Slowest relaxation of a stirred mixture of 4 species

N particles react by
A + C ⇌ 2B, k = 3 forward, 1 back
A + D ⇌ B + C, k = 2 forward, 2 back
B + D ⇌ 2C, k = 2 forward, 6 back
at rates k·nn′/N, or k·n(n − 1)/N for like reactants. Bound the master equation's least nonzero decay rate Δ, over all compositions, as N → ∞.

All bounds are rounded outwards (lower ones down, upper ones up). The percentage width comes from the printed bounds.

Write dp/dt = −Hp/N. Detailed balance holds at A:B:C:D = 3:3:1:1, so H is similar to a sum of positive terms hᵢⱼ, one for each pair of particles. It conserves n(B) + 2n(C) + 3n(D). Two particles: H = [[3,−2], [−3,2]] on AC,BB; H = [[2,−2], [−2,2]] on AD,BC; H = [[2,−12], [−2,12]] on BD,CC; and H = 0 on any other pair. So a pair term has norm 14.

Upper bounds. The fractions obey a′ = −3ac − 2ad + b² + 2bc, b′ = 6ac + 2ad − 2b² − 2bc − 2bd + 6c², c′ = −3ac + 2ad + b² − 2bc + 4bd − 12c², d′ = −2ad + 2bc − 2bd + 6c². Near an equilibrium, linear observables are eigenfunctions up to an error of order 1/√N, so each nonzero eigenvalue x of the linearized dynamics is at least Δ. Among the species present, its matrix is minus the Jacobian. For absent species it is instead minus the rate matrix of one such particle in that background, which counts as lost when a reaction leaves two of them. A search for equilibria with low x gave these examples. By composition A:B:C:D,
1:0:0:0 has [[0,0,0,0], [0,0,0,0], [0,0,3,0], [0,0,0,2]], x²(x − 2)(x − 3) = 0, so Δ ≤ 2.
0:0:0:1 has [[2,0,0,0], [0,2,0,0], [0,0,0,0], [0,0,0,0]], x²(x − 2)² = 0, so Δ ≤ 2.
648:108:6:1 has [[20,−228,1728,1296], [−38,446,−3744,−1080], [16,−208,2304,−1728], [2,−10,−288,1512]]/763, x²(582169x² − 3267166x + 3944704) = 0, so Δ ≤ 1.759.
3:3:1:1 has [[5,−8,3,6], [−8,16,−24,0], [1,−8,39,−18], [2,0,−18,12]]/8, x²(x² − 9x + 16) = 0, so Δ ≤ (9 − √17)/2 ≤ 2.439.
3:6:4:8 has [[28,−20,−3,6], [−40,48,−54,6], [−4,−36,117,−30], [16,8,−60,18]]/21, x²(441x² − 4431x + 9010) = 0, so Δ ≤ 2.832.

Lower bounds. H² sums products of pair terms that coincide (≥ 0), share one particle (T) or are disjoint (R ≥ 0). If T + tR ≥ κH for n particles and some fixed t, averaging over the n-subsets of N particles gives T + tR(n − 3)/(N − 3) ≥ κH(N − 2)/(n − 2). For large N the left side is at most H², so Δ ≥ κ/(n − 2). For n = 3, κ is the least generalized eigenvalue away from the zero mode. On the classes of connected states on which H acts:
AAC,ABB: H = [[6,−2], [−6,2]], T = [[18,−6], [−18,6]], κ = 3
AAD,ABC,BBB: H = [[4,−2,0], [−4,5,−6], [0,−3,6]], T = [[8,−10,12], [−20,28,−36], [12,−18,24]], κ² − 6κ + 2 = 0, κ = 3 − √7
ABD,ACC,BBC: H = [[4,−12,−4], [−2,18,−2], [−2,−6,6]], T = [[12,−72,0], [−12,162,−30], [0,−90,30]], 2κ² − 24κ + 45 = 0, κ = (12 − 3√6)/2
ACD,BBD,BCC: H = [[5,−2,−4], [−3,6,−12], [−2,−4,16]], T = [[16,4,−44], [6,24,−84], [−22,−28,128]], κ² − 10κ + 15 = 0, κ = 5 − √10
ADD,BCD,CCC: H = [[4,−2,0], [−4,4,−36], [0,−2,36]], T = [[8,−8,72], [−16,60,−936], [8,−52,864]], κ² − 26κ + 44 = 0, κ = 13 − 5√5
BDD,CCD: H = [[4,−12], [−4,12]], T = [[8,−24], [−8,24]], κ = 2
So Δ ≥ 0.354.
For n = 4, t = 1, κ is the least generalized eigenvalue away from the zero mode. On the classes of connected states on which H acts:
AAAC,AABB: H = [[9,−2], [−9,2]], T + R = [[54,−12], [−54,12]], κ = 6
AAAD,AABC,ABBB: H = [[6,−2,0], [−6,8,−6], [0,−6,6]], T + R = [[24,−20,12], [−60,74,−54], [36,−54,42]], κ² − 11κ + 16 = 0, κ = (11 − √57)/2
AABD,AACC,ABBC,BBBB: H = [[6,−12,−4,0], [−2,24,−2,0], [−4,−12,9,−12], [0,0,−3,12]], T + R = [[32,−144,−20,48], [−24,396,−48,24], [−20,−288,116,−192], [12,36,−48,120]], 5κ³ − 157κ² + 1364κ − 2664 = 0, κ = 2.744
AACD,ABBD,ABCC,BBBC: H = [[10,−2,−4,0], [−6,8,−12,−6], [−4,−4,22,−6], [0,−2,−6,12]], T + R = [[82,−10,−88,36], [−30,62,−132,−24], [−88,−44,370,−150], [36,−8,−150,138]], 29κ³ − 924κ² + 8523κ − 24224 = 0, κ = 6.173
AADD,ABCD,ACCC,BBBD,BBCC: H = [[8,−2,0,0,0], [−8,9,−36,−6,−8], [0,−2,45,0,−2], [0,−3,0,12,−12], [0,−2,−9,−6,22]], T + R = [[48,−26,72,12,16], [−104,144,−1368,−48,−72], [16,−76,1566,24,−108], [24,−24,216,120,−216], [16,−18,−486,−108,380]], 39κ⁴ − 2492κ³ + 48254κ² − 334532κ + 661328 = 0, κ = 3.278
ABDD,ACCD,BBCD,BCCC: H = [[8,−12,−4,0], [−4,20,−2,−6], [−4,−6,10,−36], [0,−2,−4,42]], T + R = [[56,−144,−32,216], [−48,266,−10,−276], [−32,−30,190,−1332], [24,−92,−148,1392]], 16κ³ − 826κ² + 10711κ − 35488 = 0, κ = 5.164
ACDD,BBDD,BCCD,CCCC: H = [[7,−2,−4,0], [−3,10,−12,0], [−4,−8,18,−72], [0,0,−2,72]], T + R = [[40,8,−60,288], [12,80,−156,864], [−60,−104,368,−5472], [8,16,−152,4320]], 4κ³ − 303κ² + 3846κ − 11096 = 0, κ = 4.194
ADDD,BCDD,CCCD: H = [[6,−2,0], [−6,6,−36], [0,−4,36]], T + R = [[24,−16,72], [−48,128,−1008], [24,−112,936]], κ² − 30κ + 96 = 0, κ = 15 − √129
BDDD,CCDD: H = [[6,−12], [−6,12]], T + R = [[24,−48], [−24,48]], κ = 4
So Δ ≥ 0.862.

Lower bounds on Δ as n grows. Knabe's version uses only the n-particle gap ε and the pair term's norm, and the other columns are κ/(n − 2):
n | largest matrix | gap ε of H ≥ | Knabe (ε − 14)/(n − 2) | t = 0 | t = 1 | t = 100 | seconds
3 | 3 | 4.627 | none | 0.354 | 0.354 | 0.354 | 0.05
4 | 5 | 6 | none | 0.862 | 0.862 | 0.862 | 0.06
5 | 6 | 7.575 | none | 1.10 | 1.10 | 1.10 | 0.08
7 | 10 | 11 | none | 1.31 | 1.32 | 1.32 | 0.1
10 | 18 | 16.23 | 0.278 | 1.44 | 1.44 | 1.44 | 0.2
15 | 36 | 25.03 | 0.848 | 1.54 | 1.55 | 1.55 | 0.4
25 | 91 | 42.54 | 1.24 | 1.63 | 1.64 | 1.64 | 1

So 1.64 ≤ Δ ≤ 1.759, a width of 6.8% of the upper bound. A worst state (uncertified) at n = 25, t = 100 has mean composition 83:13:1:3%, against 85:14:1:<1% for the best equilibrium above.